Pair creation of bosons on a tetrahedron

The a are boson annihilation operators. Enclose the lowest eigenvalue E₀ of
  (a) H = 8a₁†a₁ + 8a₂†a₂ + 8a₃†a₃ + 8a₄†a₄ + (a₁a₂ + a₁a₃ + a₁a₄ + a₂a₃ + a₂a₄ + a₃a₄ + h.c.)
  (b) H = 8a₁†a₁ + 6a₂†a₂ + 7a₃†a₃ + 6a₄†a₄ − (2a₁a₂ + 2a₁a₃ + 2a₁a₄ − 2a₂a₃ + 2a₂a₄ − 2a₃a₄ + h.c.)
  (c) H = 15a₁†a₁ + 15a₂†a₂ + 15a₃†a₃ + 15a₄†a₄ + (4a₁a₂ + 4a₁a₃ + 4a₁a₄ + 4a₂a₃ + 4a₂a₄ + 4a₃a₄ + h.c.)

Bounds are rounded outwards (lower ones down, upper ones up). Percentages come from the rounded numbers as printed.

(a) Write |A|² for A†A, and share each pair term between the squares of its two sites:
  |14a₁ + a₂† + a₃† + a₄†|² = 3 + 196a₁†a₁ + a₂†a₂ + a₃†a₃ + a₄†a₄ + (14a₁a₂ + 14a₁a₃ + 14a₁a₄ + a₃†a₂ + a₄†a₂ + a₄†a₃ + h.c.)
  |a₁† + 14a₂ + a₃† + a₄†|² = 3 + a₁†a₁ + 196a₂†a₂ + a₃†a₃ + a₄†a₄ + (14a₁a₂ + a₃†a₁ + a₄†a₁ + 14a₂a₃ + 14a₂a₄ + a₄†a₃ + h.c.)
  |a₁† + a₂† + 14a₃ + a₄†|² = 3 + a₁†a₁ + a₂†a₂ + 196a₃†a₃ + a₄†a₄ + (a₂†a₁ + 14a₁a₃ + a₄†a₁ + 14a₂a₃ + a₄†a₂ + 14a₃a₄ + h.c.)
  |a₁† + a₂† + a₃† + 14a₄|² = 3 + a₁†a₁ + a₂†a₂ + a₃†a₃ + 196a₄†a₄ + (a₂†a₁ + a₃†a₁ + 14a₁a₄ + a₃†a₂ + 14a₂a₄ + 14a₃a₄ + h.c.)
Subtracting these from H with weights 1/28, 1/28, 1/28, 1/28 leaves R, where
  28R = −12 + 25a₁†a₁ + 25a₂†a₂ + 25a₃†a₃ + 25a₄†a₄ − (2a₂†a₁ + 2a₃†a₁ + 2a₄†a₁ + 2a₃†a₂ + 2a₄†a₂ + 2a₄†a₃ + h.c.).
Its quadratic part is diagonally dominant, hence nonnegative, so E₀ ≥ −3/7 ≥ −0.4286.

For an upper bound, take (15 − a₁†a₂† − a₁†a₃† − a₁†a₄† − a₂†a₃† − a₂†a₄† − a₃†a₄†)|0⟩. With amplitudes v₀ and vᵢⱼ, pair couplings g and frequencies ω, the energy is 2v₀Σ gᵢⱼvᵢⱼ + Σ (ωᵢ + ωⱼ)vᵢⱼ² over the squared norm. So ⟨H⟩ = [30·(−6) + 16 + 16 + 16 + 16 + 16 + 16]/231 = −4/11 ≤ −0.3636.

Hence −0.4286 ≤ E₀ ≤ −0.3636, a gap of 18% of the trial energy's depth below the vacuum (at 0). Numerically (uncertified) E₀ ≈ −0.3860, so the lower bound has 66% of the slack.

(b) Take
  |7a₁ − a₂† − a₃† − a₄†|² = 3 + 49a₁†a₁ + a₂†a₂ + a₃†a₃ + a₄†a₄ − (7a₁a₂ + 7a₁a₃ + 7a₁a₄ − a₃†a₂ − a₄†a₂ − a₄†a₃ + h.c.)
  |−a₁† + 5a₂ + a₃† − a₄†|² = 3 + a₁†a₁ + 25a₂†a₂ + a₃†a₃ + a₄†a₄ − (5a₁a₂ + a₃†a₁ − a₄†a₁ − 5a₂a₃ + 5a₂a₄ + a₄†a₃ + h.c.)
  |−a₁† + a₂† + 6a₃ + a₄†|² = 3 + a₁†a₁ + a₂†a₂ + 36a₃†a₃ + a₄†a₄ − (a₂†a₁ + 6a₁a₃ + a₄†a₁ − 6a₂a₃ − a₄†a₂ − 6a₃a₄ + h.c.)
  |−a₁† − a₂† + a₃† + 5a₄|² = 3 + a₁†a₁ + a₂†a₂ + a₃†a₃ + 25a₄†a₄ + (a₂†a₁ − a₃†a₁ − 5a₁a₄ − a₃†a₂ − 5a₂a₄ + 5a₃a₄ + h.c.)
Subtracting these from H with weights 1/7, 1/5, 1/6, 1/5 leaves R, where
  210R = −447 + 91a₁†a₁ + 103a₂†a₂ + 96a₃†a₃ + 103a₄†a₄ − (7a₂†a₁ − 84a₃†a₁ + 7a₄†a₁ − 12a₃†a₂ + 65a₄†a₂ − 12a₄†a₃ + h.c.).
The quadratic part of 210R is (3/2)|7a₁ + a₂ + 8a₃ + a₄|² + (35/2)|a₁ − a₂ − a₄|² + 84|a₂ − a₄|², so E₀ ≥ −149/70 ≥ −2.1286.

For an upper bound, take (15 + 2a₁†a₂† + 2a₁†a₃† + 2a₁†a₄† − 2a₂†a₃† + 2a₂†a₄† − 2a₃†a₄†)|0⟩. So ⟨H⟩ = [30·(−24) + 14·4 + 15·4 + 14·4 + 13·4 + 12·4 + 13·4]/249 = −132/83 ≤ −1.5903.

Hence −2.1286 ≤ E₀ ≤ −1.5903, a gap of 34% of the trial energy's depth below the vacuum (at 0). Numerically E₀ ≈ −2.0134, so the upper bound has 79% of the slack.

(c) Take
  |6a₁ + a₂† + a₃† + a₄†|² = 3 + 36a₁†a₁ + a₂†a₂ + a₃†a₃ + a₄†a₄ + (6a₁a₂ + 6a₁a₃ + 6a₁a₄ + a₃†a₂ + a₄†a₂ + a₄†a₃ + h.c.)
  |a₁† + 6a₂ + a₃† + a₄†|² = 3 + a₁†a₁ + 36a₂†a₂ + a₃†a₃ + a₄†a₄ + (6a₁a₂ + a₃†a₁ + a₄†a₁ + 6a₂a₃ + 6a₂a₄ + a₄†a₃ + h.c.)
  |a₁† + a₂† + 6a₃ + a₄†|² = 3 + a₁†a₁ + a₂†a₂ + 36a₃†a₃ + a₄†a₄ + (a₂†a₁ + 6a₁a₃ + a₄†a₁ + 6a₂a₃ + a₄†a₂ + 6a₃a₄ + h.c.)
  |a₁† + a₂† + a₃† + 6a₄|² = 3 + a₁†a₁ + a₂†a₂ + a₃†a₃ + 36a₄†a₄ + (a₂†a₁ + a₃†a₁ + 6a₁a₄ + a₃†a₂ + 6a₂a₄ + 6a₃a₄ + h.c.)
Subtracting these from H with weights 1/3, 1/3, 1/3, 1/3 leaves R, where
  3R = −12 + 6a₁†a₁ + 6a₂†a₂ + 6a₃†a₃ + 6a₄†a₄ − (2a₂†a₁ + 2a₃†a₁ + 2a₄†a₁ + 2a₃†a₂ + 2a₄†a₂ + 2a₄†a₃ + h.c.).
Its quadratic part is diagonally dominant, hence nonnegative, so E₀ ≥ −4.

For an upper bound, take (8 − a₁†a₂† − a₁†a₃† − a₁†a₄† − a₂†a₃† − a₂†a₄† − a₃†a₄†)|0⟩. So ⟨H⟩ = [16·(−24) + 30 + 30 + 30 + 30 + 30 + 30]/70 = −102/35 ≤ −2.9142.

Hence −4 ≤ E₀ ≤ −2.9142, a gap of 37% of the trial energy's depth below the vacuum (at 0). Numerically E₀ ≈ −3.8148, so the upper bound has 83% of the slack.